6 repelling beads joined by 5 springs into a star with arms of 1, 1, 1 and 2 springs

Classical beads a to f move in three dimensions. Each of the springs ab, bc, bd, be, ef has the energy r²/2, and each of the 15 pairs of beads adds 1/r, r being their distance. Springs can cross. Enclose the lowest energy E₀.

Bounds are rounded outwards (lower ones down, upper ones up), the best c down, and energies in other dimensions up. Gaps come from the printed bounds.

For any w > 0, 1/r ≥ m(w) − wr²/2 with m = (3/2)w^(1/3), and equality at w = 1/r³. Giving each pair a weight w leaves Σ m(w) plus a quadratic form in the positions, with the matrix Ω = L − L(w), where L is the springs' graph Laplacian and L(w) that of the weights. So Ω ⪰ 0 proves E₀ ≥ Σ m(w).

Equal weights. The degrees are 1, 4, 1, 1, 2, 1, and det(λ − L) = λ(λ − 1)²(λ³ − 8λ² + 16λ − 6). Its lowest nonzero root, 0.48586, must cover the eigenvalue 6w of L(w), so w = 0.08097 (rounded down) and E₀ ≥ 9.73.

Paths. There are 5, 7, 3 pairs at graph distances D = 1, 2, 3. Try w = c/D³. By Cauchy–Schwarz a pair's r² is at most D times the sum of r² along a shortest path, so it loads each spring there by c/D², shared equally among such paths. The loads, divided by c, are
be: 1 + 4/4 + 3/9 = 2.3333
ab bc bd: 1 + 3/4 + 1/9 = 1.8611
ef: 1 + 1/4 + 3/9 = 1.5833
Loads up to 1 keep Ω ⪰ 0, so c ≈ 0.4286. The unrounded c gives m ≈ 1.1309, 0.5655, 0.3770 and E₀ ≥ 10.74. Testing Ω directly allows c = 0.5429, for 11.62.

Free weights. E is convex in the Gram matrix of the beads, so its minimum in 5 dimensions is easy to find, and its unrounded distances give the best w, here rounded down.
pairs | D | r | w | m
ab bc bd | 1 | 1.258 | 0.502 | 1.19214
be | 1 | 1.418 | 0.35 | 1.05709
ef | 1 | 1.157 | 0.645 | 1.29602
ac ad cd | 2 | 1.988 | 0.127 | 0.75398
ae ce de | 2 | 2.248 | 0.088 | 0.66719
bf | 2 | 2.575 | 0.0585 | 0.58230
af cf df | 3 | 3.296 | 0.0279 | 0.45495
Ω has the diagonal 0.128, 2.086, 0.128, 0.128, 0.741, 0.213, and exact elimination finds only the positive pivots 0.128, 0.149, 0.002, 0.002, 0.004. So E₀ ≥ 12.1401. Weights of 14 digits (<0.01 s) give 12.144815, and with the best of 150 descents in 3D,
12.144815 ≤ E₀ ≤ 12.144816.

Relative to the upper bound, the gap is 20% with equal weights, 12% with paths, 4.3% with the best c and under 0.0001% with free weights. The relaxed optimum spans 3 dimensions (numerically), with Σx² = 8.44, 1.98, 1.98 along its principal axes. The best energies found in 1D (13.9571) and in 2D (12.2875) obey the same bound.